Pairing the squares of a quadratic Hamiltonian

A particle in the plane has coordinates x, y and momenta p, q, with [x, p] = [y, q] = i. Find the lowest energy E₀ of H = (−3y + p + q)² + (3x + q)² + (2x − y)² + y².

E₀ is rounded down, and the product state's energy is rounded up. Percentages come from the rounded numbers as printed.

Number the squared operators in order, with [Lⱼ, Lₖ] = icⱼₖ. Then Lⱼ² + Lₖ² ≥ |cⱼₖ|, the difference being (Lⱼ ± iLₖ)†(Lⱼ ± iLₖ). The pairings give
  c₁₂ = −3 − 3 = −6 and c₃₄ = 0: H ≥ 6
  c₁₃ = −2 + 1 = −1 and c₄₂ = 1: H ≥ 2
  c₁₄ = −1 and c₂₃ = 1: H ≥ 2

Rotating L₂, L₃ and L₄ keeps H, and turns the first pairing's bound into n·(e ± b) for any unit vector n, where e and b are the two columns above. A rotation of all four makes two pairs that commute with each other, so the best n is sharp. Here e + b = (−6, 0, 0) and e − b = (−6, −2, −2), with squared lengths 36 and 44. So E₀ = 2√11 > 6.633.

With symmetrized products, H = 13x² − 4xy + 6xq + 11y² − 6yp − 6yq + p² + 2pq + 2q². The best centred product state has √(13·1) + √(11·2 − 3²) = 2√13 < 7.212, which is 8.7% too high, while the best plain pairing, 6, is 9.5% too low.